8 repelling beads joined by 12 springs

Classical beads a to h move in three dimensions. Each of the springs ab, af, ah, bc, bh, cd, cf, de, dg, ef, eg, gh has the energy r²/2, and each of the 28 pairs of beads adds 1/r, r being their distance. Springs can cross. Enclose the lowest energy E₀.

Bounds are rounded outwards (lower ones down, upper ones up), the best c down, and energies in other dimensions up. Gaps come from the printed bounds.

For any w > 0, 1/r ≥ m(w) − wr²/2 with m = (3/2)w^(1/3), and equality at w = 1/r³. Giving each pair a weight w leaves Σ m(w) plus a quadratic form in the positions, with the matrix Ω = L − L(w), where L is the springs' graph Laplacian and L(w) that of the weights. So Ω ⪰ 0 proves E₀ ≥ Σ m(w).

Equal weights. The degrees are 3, 3, 3, 3, 3, 3, 3, 3, and det(λ − L) = λ(λ − 2)(λ − 4)²(λ² − 6λ + 6)(λ² − 8λ + 14). Its lowest nonzero root, 1.2679, must cover the eigenvalue 8w of L(w), so w = 0.1584 (rounded down) and E₀ ≥ 22.72.

Paths. There are 12, 14, 2 pairs at graph distances D = 1, 2, 3. Try w = c/D³. By Cauchy–Schwarz a pair's r² is at most D times the sum of r² along a shortest path, so it loads each spring there by c/D², shared equally among such paths. The loads, divided by c, are
gh: 1 + 4/4 + (1/2)/9 = 2.0556
af bc cd ef: 1 + 3/4 + (3/4)/9 = 1.8333
cf: 1 + 2/4 + (1/2)/9 = 1.5556
ah bh dg eg: 1 + 2/4 + (1/4)/9 = 1.5278
ab de: 1 + 1/4 + (1/2)/9 = 1.3056
Loads up to 1 keep Ω ⪰ 0, so c ≈ 0.4865. The unrounded c gives m ≈ 1.1797, 0.5899, 0.3932 and E₀ ≥ 23.20. Testing Ω directly allows c = 0.6426, for 25.45.

Free weights. E is convex in the Gram matrix of the beads, so its minimum in 7 dimensions is easy to find, and its unrounded distances give the best w, here rounded down.
pairs | D | r | w | m
ab de | 1 | 1.069 | 0.818 | 1.40284
af bc cd ef | 1 | 1.305 | 0.449 | 1.14861
ah bh dg eg | 1 | 1.163 | 0.634 | 1.28861
cf | 1 | 1.216 | 0.555 | 1.23269
gh | 1 | 1.401 | 0.363 | 1.07002
ac bf ce df | 2 | 1.733 | 0.192 | 0.86535
ae bd | 2 | 2.215 | 0.092 | 0.67715
ag bg dh eh | 2 | 2.111 | 0.106 | 0.70989
cg ch fg fh | 2 | 1.881 | 0.15 | 0.79699
ad be | 3 | 2.459 | 0.0672 | 0.60984
Ω has the diagonal 0.642, 0.642, 0.863, 0.642, 0.642, 0.863, 0.857, 0.857, and exact elimination finds only the positive pivots 0.642, 0.590, 0.388, 0.03, 0.143, 0.003, 0.006. So E₀ ≥ 26.920. Weights of 14 digits (<0.01 s) give 26.932826, and with the best of 150 descents in 3D,
26.932826 ≤ E₀ ≤ 26.932827.

Relative to the upper bound, the gap is 16% with equal weights, 14% with paths, 5.5% with the best c and under 0.0001% with free weights. The relaxed optimum spans 3 dimensions (numerically), with Σx² = 5.89, 2.71, 1.88 along its principal axes. The best energies found in 1D (33.6425) and in 2D (28.0671) obey the same bound.